Temple's bound for Be₂Li₂He₂H₂¹⁹⁺ as a piece of the face-centred cubic lattice

Nuclei 1–8, of charges 1, 3, 2, 1, 4, 2, 4, 3, are fixed at (0,3,1), (1,0,1), (1,1,0), (1,2,1), (2,0,0), (2,2,0), (3,1,0) and (3,2,1), in units of 0.6/√2. An electron in ℝ³, at distances r₁, …, r₈ from them, has H = −½Δ − 1/r₁ − 3/r₂ − 2/r₃ − 1/r₄ − 4/r₅ − 2/r₆ − 4/r₇ − 3/r₈ in atomic units. We enclose its ground energy E from a trial function's mean ⟨H⟩ and variance σ².

Bounds are rounded outwards (lower ones down, upper ones up), and gaps come from the printed numbers. Each basis's ⟨H⟩ and Eckart's numerator are rounded up, and ρ and Eckart's denominator down.

The point group Cs makes the sites within {2,8}, {3,6} and {5,7} equivalent. The distances, which the sums use unrounded, are
site | to 1 | to 2 | to 3 | to 4 | to 5 | to 6 | to 7 | to 8 | others' charge/distance, summed | ⟨H⟩ in its 1s orbital
1 | 0 | 1.34 | 1.04 | 0.6 | 1.59 | 1.04 | 1.59 | 1.34 | 15.0 | −12.5
2 | 1.34 | 0 | 0.6 | 0.849 | 0.6 | 1.04 | 1.04 | 1.2 | 20.2 | −23.9
3 | 1.04 | 0.6 | 0 | 0.6 | 0.6 | 0.6 | 0.849 | 1.04 | 25.2 | −23.3
4 | 0.6 | 0.849 | 0.6 | 0 | 1.04 | 0.6 | 1.04 | 0.849 | 23.1 | −15.2
5 | 1.59 | 0.6 | 0.6 | 1.04 | 0 | 0.849 | 0.6 | 1.04 | 21.8 | −29.4

The ground state has no node, so the group leaves it unchanged, and all trial functions below are invariant too. If ρ is at most the next level of that symmetry, then ⟨(H−E)(H−ρ)⟩ ≥ 0, so E ≥ ⟨H⟩ − σ²/(ρ − ⟨H⟩) once ⟨H⟩ < ρ. Birman–Schwinger with N Sturmian shells on each of the 8 sites and a bounded tail certifies these floors under the first three such levels:
N | lowest | second | third | time
2 | −44.5 | −37.9 | −33.5 | 20 ms
4 | −33.7 | −26.2 | −23.5 | 40 ms
6 | −32.8 | −25.2 | −22.5 | 0.1 s
8 | −32.6 | −25.0 | −22.3 | 0.7 s
9 | −32.48 | −24.89 | −22.25 | 1.8 s
So take ρ = −24.9.

As a first trial function u, add up
2e^(−15rᵢ²) for i = 2,8;
e^(−2rᵢ²) + 2e^(−15rᵢ²) for i = 3,6;
2e^(−2rᵢ²) + 10e^(−15rᵢ²) for i = 5,7.
With T = −½Δ and V = T − H, normalized u has ⟨T⟩ = 5.98, ⟨V⟩ = 36.56, ‖Tu‖² = 149.0, 2⟨Tu,Vu⟩ = 658.4 and ⟨V²⟩ = 1543.7. So ⟨H⟩ is in [−30.59, −30.58] and σ² = ‖Hu‖² − ⟨H⟩² ≈ 149.0 − 658.4 + 1543.7 − 935.3, from unrounded integrals, is at most 99.0, which gives E ≥ −30.59 − 99.0/5.68 ≥ −48.1.

Now give each site Gaussians with exponents 0.4×2.5ʲ, j = 0–31 for s, 1–10 for p, 1–6 for d and 2–4 for f, and keep their combinations of that symmetry; the interval integrals take 24 s. Temple uses the Ritz vector, and Lehmann's bound is Temple's maximized over the basis, which grows in j or in angular momentum, whichever gives the smaller σ². The split is the percentage of σ² within 0.03 of a site, from 0.03 to 0.3, and beyond 0.3 (uncertified).
basis | size | ⟨H⟩ | σ² ≤ | split | Temple | Lehmann | its gap/(−E)
s, j≤3 | 20 | −31.11 | 86.1 | 34/51/15 | −45.0 | −41.6 | 32%
s, j≤6 | 35 | −31.75 | 60.1 | 70/18/12 | −40.6 | −38.0 | 19%
s, j≤10 | 55 | −31.78 | 22.4 | 43/25/32 | −35.1 | −34.7 | 9.0%
sp, j≤10 | 185 | −32.375 | 9.23 | 92/3/5 | −33.61 | −33.13 | 2.3%
sp, j≤15 | 210 | −32.375 | 1.64 | 56/17/27 | −32.60 | −32.57 | 0.60%
sp, j≤20 | 235 | −32.3757 | 0.829 | 13/34/53 | −32.487 | −32.467 | 0.28%
spd, j≤20 | 361 | −32.3898 | 0.133 | 70/17/13 | −32.408 | −32.406 | 0.050%
spd, j≤25 | 386 | −32.38989 | 0.0523 | 25/42/33 | −32.3969 | −32.3951 | 0.016%
spdf, j≤25 | 473 | −32.39017 | 0.0137 | 71/15/14 | −32.3920 | −32.3918 | 0.0050%
spdf, j≤31 | 503 | −32.390179 | 0.00497 | 20/41/39 | −32.39085 | −32.39068 | 0.0015%
In the last row Temple's bound is 0.00497/7.49 ≈ 0.00066 under ⟨H⟩, and beats the Sturmian floor −32.48.

Raising the top exponent from 3815 to 372529 divides σ² by 5.6 and lifts Temple's bound by 1.0, while the unrounded ⟨H⟩ moves by 8×10⁻⁵. A missing cusp costs variance in proportion to (charge × ψ)² at the site. The best ψ has |ψ| = 0.0076 at {1}, |ψ| = 0.70 at {2,8}, |ψ| = 0.84 at {3,6}, |ψ| = 0.18 at {4} and |ψ| = 3.0 at {5,7}, which, counting every site, predicts shares of <1%, 3%, 2%, <1% and 95%; within 0.03 of the sites, the row sp, j≤10 has <1%, 3%, 2%, <1% and 95%. In the row sp, j≤10, Lehmann's vector cuts Temple's error, measured from −32.390179, 1.6-fold although only 68% of it is the wanted state; 32% is the last row's second Ritz state, at −24.8.

Leaving out some of the 503 functions moves the two unrounded bounds as follows:
left out | ⟨H⟩ rises by | Lehmann falls by
j>10 | 8.4×10⁻⁵ | 0.54
exponents up to 1 | 4.7×10⁻⁶ | 3.3×10⁻⁵
p | 0.016 | 0.16
d | 0.0033 | 0.027
f | 0.00028 | 0.0033
those on {1} | 1.8×10⁻⁶ | 2.2×10⁻⁵
those on {2,8} | 0.022 | 0.045
those on {3,6} | 0.017 | 0.031
those on {4} | 0.00010 | 0.0015
those on {5,7} | 0.63 | 0.57

The second level's floor from N = 2, −37.9, is under E itself and can't serve as ρ. With ρ = −26.2 from N = 4, Temple's last gap would be 0.00080 in place of 0.00066. Ignoring symmetry, ρ couldn't exceed the first excited level, about −27.47 (uncertified), which would widen the gap at least 1.5-fold. Lehmann's method with two levels under ρ = −22.3 gives E ≥ −32.39055. Its floor for the second level of this symmetry, with the second Ritz value, puts that level in [−24.81108, −24.81008], which is [7.5790, 7.5805] above E. By Eckart's inequality, at most (⟨H⟩ − E)/(ρ − E) ≤ 0.00038/7.49 ≤ 5.1×10⁻⁵ of the last Ritz vector's squared norm lies outside the true state. Altogether −32.39055 ≤ E ≤ −32.390179.